Two fermions and an impurity in a one-dimensional trap

Two identical fermions A of mass 1 and an atom B of mass 4 move on a continuous line, each in a harmonic trap with ħ = ω = 1. Pairs repel by gδ(x − x′), with g(AB) = 5. E is the third level of odd parity of the internal motion, without the centre of mass's ½.

Bounds are rounded outwards (lower ones down, upper ones up). Gaps come from the printed numbers.

In mass-scaled coordinates this is a plane oscillator, where a pair of reduced mass μ makes a δ line of strength γ = g√μ: 5√(4/5) = 4.4721 for AB. Each ordering fills a wedge of angle φ, with cos²φ = (1/2) × (4/5)/1² = 2/5 (50.768°) for AAB and cos²φ = (4/5) × (4/5)/4² = 1/25 (78.463°) for ABA. Free levels are 2, 4, 4, 6, 6, 6, 8, 8, …, and hard cores on all three pairs give 3 + 180°/78.463° in ABA, so 4 ≤ E ≤ 5.295.

In the free states with (2, 1) and (0, 3) quanta along and across AA, √π V = 2 × 4.4721 × [[3/10, 0.2078], [0.2078, 9/25]] ≈ [[2.683, 1.859], [1.859, 3.220]], with eigenvalues 1.073 and 4.830, so first order estimates 4 + 4.830/√π = 6.725, beyond even the hard-core value.

Weinstein weakens each line by letting it act on only n Hermite modes. With G their free resolvent, each negative eigenvalue of 1/γ + G(ε) is a level lifted above ε. Take ε = 4.52 and the mode x exp(−x²/2), which leaves 3.02 for the motion across. On one line G = Γ(−1.26)/2Γ(−0.76) = −0.37964. Between lines whose directions differ by θ, √π G = Σⱼ C(2j, j) 4⁻ʲ cos²ʲ⁻¹θ (cos²θ − 2j sin²θ)/(2j + 2 − ε):
AB and the other AB, θ = 180° − 78.463°: −√(1/25) × [−1/2.52 + (47/50)/0.52 − (57/1000)/1.48 − 0.00286/3.48 − 0.000134/5.48 + …], so the whole series gives G = −0.15476.
On the normalized difference of the AB modes, 1/γ + G = 0.22361 − 0.37964 + 0.15476 ≈ −0.0013. Of three free levels under 4.52, two can stay, so E ≥ 4.52. At 4.57, 0.040 lifts zero of three, too few.

Rayleigh–Ritz with polynomials in each wedge's polar coordinates gives upper bounds. Gaps are relative to the shift from 4, about 0.953.
n | trial functions | lower | upper | gap | time
1 | hard cores | 4.52 | 5.30 | 82% | 40 ms
2 | hard cores | 4.94 | 5.30 | 38% | 50 ms
4 | 40 | 4.95245 | 4.95305 | 0.063% | 50 ms
8 | 84 | 4.952951 | 4.953025 | 0.0078% | 60 ms
16 | 180 | 4.953012 | 4.953024 | 0.0013% | 80 ms
32 | 288 | 4.9530214 | 4.9530233 | 0.00020% | 0.17 s
So 4.9530214 ≤ E ≤ 4.9530233.

The same methods enclose the other low levels of this symmetry.
level | free | bounds (lower at n = 8) | all cores hard
lowest | 2 | [3.006268, 3.006289] | 1 + 180°/78.463° ≈ 3.294 in ABA
second | 4 | [4.339874, 4.339878] | 1 + 180°/50.768° ≈ 4.546 in AAB
fourth | 6 | [6.314007, 6.314022] | 3 + 180°/50.768° ≈ 6.546 in AAB
fifth | 6 | [6.90976, 6.90994] | 5 + 180°/78.463° ≈ 7.294 in ABA
sixth | 6 | [7.274036, 7.274037] | 1 + 540°/78.463° ≈ 7.882 in ABA

Scaling all couplings:
g(AB) | lower at n = 16 | upper
0.5 | 4.2340049 | 4.2340051
2.5 | 4.7224979 | 4.7225026
10 | 5.112539 | 5.112558
50 | 5.257167 | 5.257195